Is there a gap in the truncated ν = 1/3 Haldane pseudopotential on a thin cylinder?

Spinless fermions fill an infinite row of Landau orbitals, at any filling, with H = Σ(nᵢnᵢ₊₂ + κqᵢ†qᵢ), qᵢ = cᵢ₊₁cᵢ₊₂ − λcᵢcᵢ₊₃, κ = 1 and λ = 2/3. Each nᵢnᵢ₊₂ is shared equally by the two four-site terms that contain it. In occupation numbers H = Σhᵢ, where hᵢ acts on 4 consecutive sites as (13/9)P₁ + (1/2)P₂ + (3/2)P₃ + (17/18)P₄ + (22/9)P₅, with orthogonal projectors on
P₁: 3|0110⟩ − 2|1001⟩
P₂: the span of |0101⟩, |1010⟩
P₃: the span of |0111⟩, |1110⟩
P₄: the span of |1011⟩, |1101⟩
P₅: |1111⟩
Bound Δ, the infimum of the positive spectrum over all finite defects and domain walls between zero-energy states.

All bounds are rounded outwards (lower ones down, upper ones up), and the certificate's g − Σa is rounded down. The percentage width comes from the printed bounds, as does the percentage after “at least”, which is rounded down.

The moves conserve the count N(1). Up to period 3, the repeating pattern on which no term acts is 0.

Upper bounds. H maps a finite defect in such patterns only to other shapes and positions of it, and any positive level among these is at least Δ. A search of hundreds of defects for low levels gave these examples:
- …000 11 000… and …000 1001 000… form a closed class, which stays in place. On it 9H = [[9,−6], [−6,4]]. Here there is 1 zero mode, and the next level is 13/9.
- …000 1011 000…, …000 11001 000… and …000 100101 000… form a closed class, which stays in place. On it 9H = [[22,−6,0], [−6,13,−6], [0,−6,13]]. Here the lowest level is at most 0.6431, a root of 729x³ − 3888x² + 6021x − 2458.
- …000 1100011 000…, …000 10010011 000…, …000 11001001 000…, …000 10001101 000…, …000 10110001 000… and …000 100101001 000… form a closed class, which stays in place. On it 9H = [[18,−6,−6,0,0,0], [−6,17,0,−6,0,−6], [−6,0,17,0,−6,−6], [0,−6,0,22,0,0], [0,0,−6,0,22,0], [0,−6,−6,0,0,17]]. Here the lowest level is at most 0.462931, a root of 729x⁴ − 5994x³ + 16785x² − 18076x + 5332.

On 5 sites, h₁+h₂ splits the strings on which it acts into connected classes:
00101 (and 1 more with this spectrum): 1/2
00110 01001 (and 1 more with this spectrum): [[9,−6], [−6,4]]/9, eigenvalues 0, 13/9
00111 (and 1 more with this spectrum): 3/2
01010 (and 1 more with this spectrum): 1
01011 (and 1 more with this spectrum): 13/9
01101 10011 (and 1 more with this spectrum): [[35,−12], [−12,8]]/18, characteristic polynomial 162x² − 387x + 68, eigenvalues (43 − 3√145)/36, (43 + 3√145)/36
01110: 3
01111 (and 1 more with this spectrum): 71/18
10111 (and 1 more with this spectrum): 22/9
11011: 17/9
11111: 44/9

On 7 sites, h₁+h₂+h₃+h₄ has these lowest classes:
0000101 (and 3 more with this spectrum): 1/2
0001010 (and 2 more with this spectrum): 1
0001101 0010011 (and 1 more with this spectrum): [[35,−12], [−12,8]]/18, characteristic polynomial 162x² − 387x + 68, eigenvalues (43 − 3√145)/36, (43 + 3√145)/36
0010110 0011001 0100101 (and 1 more with this spectrum): [[44,−12,0], [−12,26,−12], [0,−12,17]]/18, characteristic polynomial 1458x³ − 7047x² + 9207x − 2666, eigenvalues 0.404, 1.60, 2.83
0011010 0100110 0101001 (and 1 more with this spectrum): [[22,−6,0], [−6,13,−6], [0,−6,13]]/9, characteristic polynomial 729x³ − 3888x² + 6021x − 2458, eigenvalues 0.643, 1.84, 2.85
0101101 0110011 1001011 (and 1 more with this spectrum): [[61,−12,0], [−12,26,−12], [0,−12,34]]/18, characteristic polynomial 1458x³ − 9801x² + 19152x − 10061, eigenvalues 0.844, 2.26, 3.62
0110001 1000110 1001001: [[9,0,−6], [0,9,−6], [−6,−6,8]]/9, eigenvalues 0, 1, 17/9
0110101 1001101 1010011 (and 1 more with this spectrum): [[53,−12,0], [−12,43,−12], [0,−12,17]]/18, characteristic polynomial 5832x³ − 36612x² + 65214x − 28663, eigenvalues 0.656, 2.17, 3.45

A short certificate, checked exactly, is M = 0.14{h₁,h₂} + 0.35{h₂,h₃} + 0.36{h₃,h₄} + 0.15{h₄,h₅} + 0.6{h₁,h₃} − 0.25{h₂,h₄} + 0.65{h₃,h₅} + 0.5{h₁,h₄} + 0.5{h₂,h₅} + {h₁,h₅} + ΣᵢΣ_P aᵢ(P) g(P) Pᵢ ≥ 0, where h = Σg(P) P:
projector | g | a₁, a₂, a₃, a₄, a₅ | g − Σa
P₁ | 13/9 | 0.29, 0.33, 0.01, 0.33, 0.29 | 0.194
P₂ | 1/2 | 0.05, −0.04, 0.27, −0.05, 0.08 | 0.19
P₃ | 3/2 | 1, −0.4, 0.2, −0.4, 0.91 | 0.19
P₄ | 17/18 | 0.13, 0.35, −0.25, 0.35, 0.17 | 0.194
P₅ | 22/9 | 2.3, −1.4, 0.4, −1.4, 2.35 | 0.194
The anticommutators have total weight 1 at each distance up to 4, as in H², and farther terms commute and have products ≥ 0. So the translates of M add up to at most H² − 0.19H, and Δ ≥ 0.19.

Lower bounds. Let εₘ be the least nonzero level of m consecutive terms with open ends. Terms more than 3 apart commute, so their products are ≥ 0, and ‖h‖ ≤ 22/9. Squaring the block and adding its translates, as Knabe did, then gives Δ ≥ (mεₘ − 3² × 22/9)/(m − 3), which no length below makes positive. More flexibly, a semidefinite program makes Σᵢⱼhᵢhⱼ/(m − |i − j|) − γΣhᵢ/m + Y⊗1 − 1⊗Y ≥ 0 on the block, where Y acts on the excited states of m − 1 terms, within each class of strings that they connect. Over all translates Y cancels and only distant products are missing, so H² ≥ γH and Δ ≥ γ.
m | largest matrix | εₘ ≥ | in the class of | unknowns in Y | γ | seconds
4 | 3 | 0.1909 | 0001101 | 58 | 0.208 | 0.3
5 | 6 | 0.1317 | 01100011 | 138 | 0.331 | 0.6
6 | 6 | 0.1317 | 001100011 | 327 | 0.416 | 2
7 | 10 | 0.1317 | 0001100011 | 760 | 0.432 | 4
8 | 10 | 0.1317 | 00001100011 | 1756 | 0.462930 | 9
9 | 20 | 0.1317 | 000001100011 | – | not run | 1

What mattered at m = 8. Each version of that inequality is limited by a worst block state (uncertified), whose products at distance 0, 1, … add up to about the best γ, in units of its energy. With Y = 0 it has 24, 21, ≈0, 5, 5, ≈0, 21, 24% of its energy on successive terms (averaged over degenerate states), whereas Y forces equal shares.
version | % of its energy in the leading parts of h | products by distance | γ
Y = 0 | P₁: 51, P₄: 49 | 1.200, −1.007, ≈0, −0.278, ≈0, ≈0, ≈0, ≈0 | none
no products beyond distance 3 | P₂: 51, P₁: 35, P₄: 14 | 0.895, 0.082, −0.204, −0.458 | 0.315
full | P₂: 55, P₁: 33, P₄: 12 | 0.862, 0.130, −0.202, −0.329, ≈0, 0.003, ≈0, ≈0 | 0.462930

So 0.462930 ≤ Δ ≤ 0.462931, a width of under 0.001% of the upper bound. The level ε₉ ≤ 0.1318, with 28, 20, ≈0, ≈0, 4, ≈0, ≈0, 20, 28% of its energy on successive terms (averaged over its degenerate states), lies at least 71% below Δ: the ends put it inside the bulk gap.